Entropy of a four-state model with exclusions up to second neighbours on the square lattice

Each site of the infinite square lattice is in one of the states a, b, c, d. Nearest neighbours may not form the pairs bd, cd or dd, and diagonal neighbours may not form the pairs ab, ac, bb or bd, in either order. All allowed configurations have weight 1. Bound κ = lim Z^(1/N), where Z sums these weights on a rectangle of N sites with free boundaries. The entropy per site is ln κ.

Bounds are rounded outwards (lower ones down, upper ones up), and the gaps between them come from the printed numbers.

Let λₙ and μₙ be the growth factors of Z per row on an open strip and on a cylinder, with rows of n sites. Building Z column by column instead uses a matrix S that is symmetric, because the weights are mirror symmetric. Rayleigh's principle for S, with half of a strip as trial vector, gives κ^(n−m) ≥ λₙ/λₘ for odd m < n, and tr Sⁿ gives κⁿ ≤ μₙ for even n (Calkin–Wilf).

Each growth factor is the top eigenvalue of a transfer matrix T. Rows equivalent under spatial symmetry form one class, as do those joined by a slash, which continue alike. Entry (i, j) sums the weights of all rows of class j that can follow one of class i. Rows that are forbidden, or that nothing can follow, are left out.

Strip of 1, on a, b/c, d: T = [1 2 1; 1 2 0; 1 0 0] has the characteristic factor x³ − 3x² − x + 2, so λ₁ ≈ 3.1149.
Strip of 2, on aa, ab, ac, ad, bb, bc, cc: T = [1 0 0 2 0 0 0; 0 0 1 0 0 0 0; 0 1 1 1 0 0 0; 1 0 1 1 0 0 0; 0 0 0 0 0 0 1; 0 0 0 0 0 1 1; 0 0 0 0 1 2 1] has the characteristic factor x³ − 4x² + 3x + 1, so λ₂ ≈ 2.8019. Closing it changes nothing, so μ₂ = λ₂.
Strip of 3, on aaa, aac, aad, aba, aca, ada, bab/bac/bad, bbb/bbc, bcb/bcc, cac, cad, cbc, ccc, dad: T = [1 0 2 0 0 1 0 0 0 0 0 0 0 1; 0 0 0 0 0 1 0 0 0 0 0 0 0 0; 1 0 1 0 0 1 0 0 0 0 0 0 0 0; 0 0 0 0 0 0 0 0 0 1 0 0 0 0; 0 0 0 0 0 0 5 0 0 1 2 0 0 1; 1 2 2 0 0 0 0 0 0 1 2 0 0 1; 0 0 0 0 1 0 0 0 0 0 0 0 0 0; 0 0 0 0 0 0 0 0 0 0 0 0 1 0; 0 0 0 0 0 0 0 0 3 0 0 0 1 0; 0 0 0 1 1 1 0 0 0 0 0 0 0 0; 0 0 0 0 1 1 0 0 0 0 0 0 0 0; 0 0 0 0 0 0 0 0 0 0 0 1 1 0; 0 0 0 0 0 0 0 3 3 0 0 1 1 0; 1 0 0 0 1 1 0 0 0 0 0 0 0 0] has the characteristic factor x² − 5x + 3, so λ₃ = (5 + √13)/2 ≈ 4.3028.
Cylinder of 3, on aaa, aad, bbb/bbc, bcc, ccc: T = [1 3 0 0 0; 1 2 0 0 0; 0 0 0 0 1; 0 0 0 1 1; 0 0 4 3 1] has the characteristic factor x² − 4x + 2, so μ₃ = 2 + √2 ≈ 3.4142.
Cylinder of 4, on aaaa, aaac, aaad, abab/abac/abad, acac, acad, adad, bbbb/bbbc/bbcc, bcbc/bccc, cccc: T = [1 0 4 0 0 0 2 0 0 0; 0 0 0 0 0 0 1 0 0 0; 1 0 3 0 0 0 1 0 0 0; 0 0 0 0 1 0 0 0 0 0; 0 0 0 5 1 2 1 0 0 0; 0 0 0 0 1 2 1 0 0 0; 1 2 2 0 1 2 1 0 0 0; 0 0 0 0 0 0 0 0 0 1; 0 0 0 0 0 0 0 0 3 1; 0 0 0 0 0 0 0 9 6 1] has the characteristic factor x⁷ − 8x⁶ + 4x⁵ + 65x⁴ − 47x³ − 121x² + 70x + 20, so μ₄ ≈ 5.5721.

Each eigenvalue lies between a Rayleigh quotient and the largest ratio (Tv)ᵢ/vᵢ of a positive vector (Collatz–Wielandt), and what follows uses those enclosures unrounded, or the exact values. The table takes the best m, and gives the least gap so far in ln κ over the entropy, Δ ≈ 0.41 per site. The time at n = 5 includes finding μ₅.
n | m | κ ≥ | κ ≤ | gap/Δ | time
2 | 1 | 0.8995 | 1.6739 | 151% | <0.01 s
3 | 1 | 1.1753 | – | 86% | <0.01 s
4 | 3 | 1.4564 | 1.5365 | 13% | 0.01 s
5 | 3 | 1.4889 | – | 7.7% | 0.02 s
6 | 3 | 1.4880 | 1.5187 | 4.8% | 0.05 s
7 | 5 | 1.4978 | – | 3.4% | 0.06 s
8 | 7 | 1.5084 | 1.5146 | 1.0% | 2 s
9 | 7 | 1.5096 | – | 0.81% | 2 s

Parity matters here: λ₃/λ₂ = 1.536 exceeds κ and μ₃^(1/3) = 1.5058 is below κ. The trial vector may also weight the states a, b, c, d along each side of the strip: (1, 0, 0, 1) lifts √(λ₃/λ₁) from 1.1753 to 1.5033, and (3, 1, 1, 3) lifts √(λ₅/λ₃) from 1.4889 to 1.5123.

Altogether 1.5123 ≤ κ ≤ 1.5146, so 0.4136 ≤ ln κ ≤ 0.4152. With activities exp(∓0.2) for state a, μ₈ gives κ ≤ 1.5037 and κ ≤ 1.7635. By convexity, with κ ≥ 1.5123, its share ρ of the sites obeys 0.02 ≤ ρ ≤ 0.77.